Six spin-polarized electrons on Haldane's sphere at 2l = 10 with V₁ repulsion

N = 6 spin-polarized electrons share the 11 orbitals of one Landau level on a sphere, a finite shell with l = 5. That is one flux quantum above the value 2l = (3/2) N of the conjugate Laughlin ν = 2/3 state. With n_m the number of pairs of angular momentum 2l − m (m odd), and Haldane's pseudopotentials V_m as coefficients,
H = n₁.
Bound the ground-state energy E.

After allowing for any numerical error, bounds are rounded outwards (lower ones down, upper ones up), and the certificate's constant down. Gaps come from the printed numbers, and the shares of the excess are rounded to sum to 100%.

The 5 numbers n_m ≥ 0 sum to 15. Spread evenly over the pair states they give 5.182, the mean energy of all 462 states. The occupations 01110001110 of the L_z orbitals give E ≤ 3.744. An unrestricted determinant (80 ms) gives E ≤ 3.571. The best vector in 32 occupation states (10 ms) gives E ≤ 2.834. Gaps to the best upper bound are given as shares of the 2.348 gained below that mean.

Minimizing ⟨H⟩ over mean n_m, under conditions that every state obeys, bounds E from below. The rank-k density multipole has the square G_k = 6 + 2 Σ R_k(m) n_m ≥ 0, where the 6j symbol in R_k(m) = 11(−1)^m{5 5 10−m; 5 5 k} makes it a polynomial in x = (10 − m)(11 − m)/60 − 1: R₁ = x, R₂ = (60 x² + x − 20)/39. The five holes form h_m = n_m − (1/11) w_m ≥ 0 pairs in a channel of w_m states, so n₁ ≥ 19/11, n₃ ≥ 15/11, n₅ ≥ 1 and so on.
The G_k with k ≤ 1 leave the bound at the trivial 0.
With G₁ and G₂ alone, the minimum 1.163 has n₁ ≈ 1.163, n₃ = 185/17 and n₉ = 65/22, where R₂ ≈ −0.115, −0.508, 0.900 and G₁ = G₂ = 0. Dually, with rounded multipliers, every V_m ≥ 0.4785 + 1.2233 R₁ + 0.7821 R₂, and Σ R_k n_m ≥ −3, so E ≥ 15·0.4785 − 3·2.0054 ≥ 1.161.
With G₁, …, G₆ alone, the minimum 1.272 has n₁ ≈ 1.272, n₃ ≈ 10.47, n₅ ≈ 0.449 and n₉ ≈ 2.81, where R₆ ≈ −0.126, −0.368, 0.378, 0.300 and G₁ = G₂ = G₆ = 0. Dually, again with rounded multipliers, every V_m ≥ 0.5201 + 1.1947 R₁ + 0.5668 R₂ + 0.4154 R₆, so E ≥ 15·0.5201 − 3·2.1769 ≥ 1.270.
With G₁, …, G₈ alone, the minimum 1.881 has n₁ ≈ 1.8817, n₃ ≈ 8.41, n₅ ≈ 1.86, n₇ ≈ 1.81 and n₉ ≈ 1.04, where R₇ ≈ −0.038, −0.362, 0.038, 0.062, −0.067 and G₁ = G₂ = G₆ = G₇ = 0.
Each row gives the bound, and the multipole that its minimum violates most, both from unrounded n_m.
conditions | E ≥ | gap | worst multipole | time
G_k, k ≤ 1 | 0.000 | 121% | G₂ = −5.8 | <1 ms
G_k, k ≤ 2 | 1.163 | 71% | G₇ = −2.4 | <1 ms
G_k, k ≤ 3 | 1.163 | 71% | G₇ = −2.4 | <1 ms
G_k, k ≤ 4 | 1.163 | 71% | G₇ = −2.4 | <1 ms
G_k, k ≤ 5 | 1.163 | 71% | G₇ = −2.4 | <1 ms
G_k, k ≤ 6 | 1.272 | 67% | G₇ = −2.0 | <1 ms
G_k, k ≤ 8 | 1.881 | 41% | all ≥ 0 | <1 ms
all G_k, holes | 1.881 | 41% | all ≥ 0 | <1 ms

A rounded certificate for the full linear program subtracts
0.522 G₁ + 0.265 G₂ + 0.01 G₆ + 0.303 G₇
from H, leaving the constant −6.60000 and pair energies ≥ 0.56497. So E ≥ 15·0.56497 − 6.60000 ≥ 1.874. The best trial state's excess of 0.960 over that sits, by unrounded values, in G₂ (38%), G₇ (37%) and G₁ (22%), with the other 3% in smaller terms. The unrounded certificate, which isn't printed, proves the stronger 1.881.

For cubic O, O†O + OO† has no three-body part, so it constrains the n_m too. Its positivity for O = a†a†a† (T1: 11 blocks up to 2×2, 20 ms) gives 2.258 (gap 25%). Adding O = a†a†a (T2: 15 blocks up to 5×5, 50 ms) gives 2.613 (gap 9.4%). In all, 2.613 ≤ E ≤ 2.834, with the lower bound from the run with T2, whose own certificate isn't printed.

The mean n_m at each optimum, and the structure factor from all the unrounded n_m (uncertified):
m | x | spread evenly | linear program | + T1, T2 | best trial
1 | 0.50 | 5.18 | 1.88 | 2.61 | 2.83
3 | −0.07 | 4.09 | 8.41 | 6.82 | 6.69
5 | −0.50 | 3.00 | 1.86 | 2.96 | 2.69
7 | −0.80 | 1.91 | 1.81 | 1.47 | 1.59
9 | −0.97 | 0.82 | 1.04 | 1.14 | 1.19
G_k/6 for k = 1, …, 10, linear program: 0, 0, 0.86, 1.76, 0.90, 0, 0, 0.41, 0.61, 0.47.
+ T1, T2: 0.03, 0.17, 0.87, 1.39, 0.66, 0.36, 0.19, 0.29, 0.59, 0.46.
Best trial: 0.07, 0.23, 0.77, 1.36, 0.67, 0.32, 0.20, 0.35, 0.61, 0.43.

With the same H and other fluxes:
2l | E ≥ | E ≤
8 | 5.000 | 5.001
9 | 3.399 | 3.401
10 | 2.613 | 2.834
11 | 1.736 | 1.739
The cusp E(9) + E(11) − 2E(10) lies between −0.533 and −0.086, so it is negative.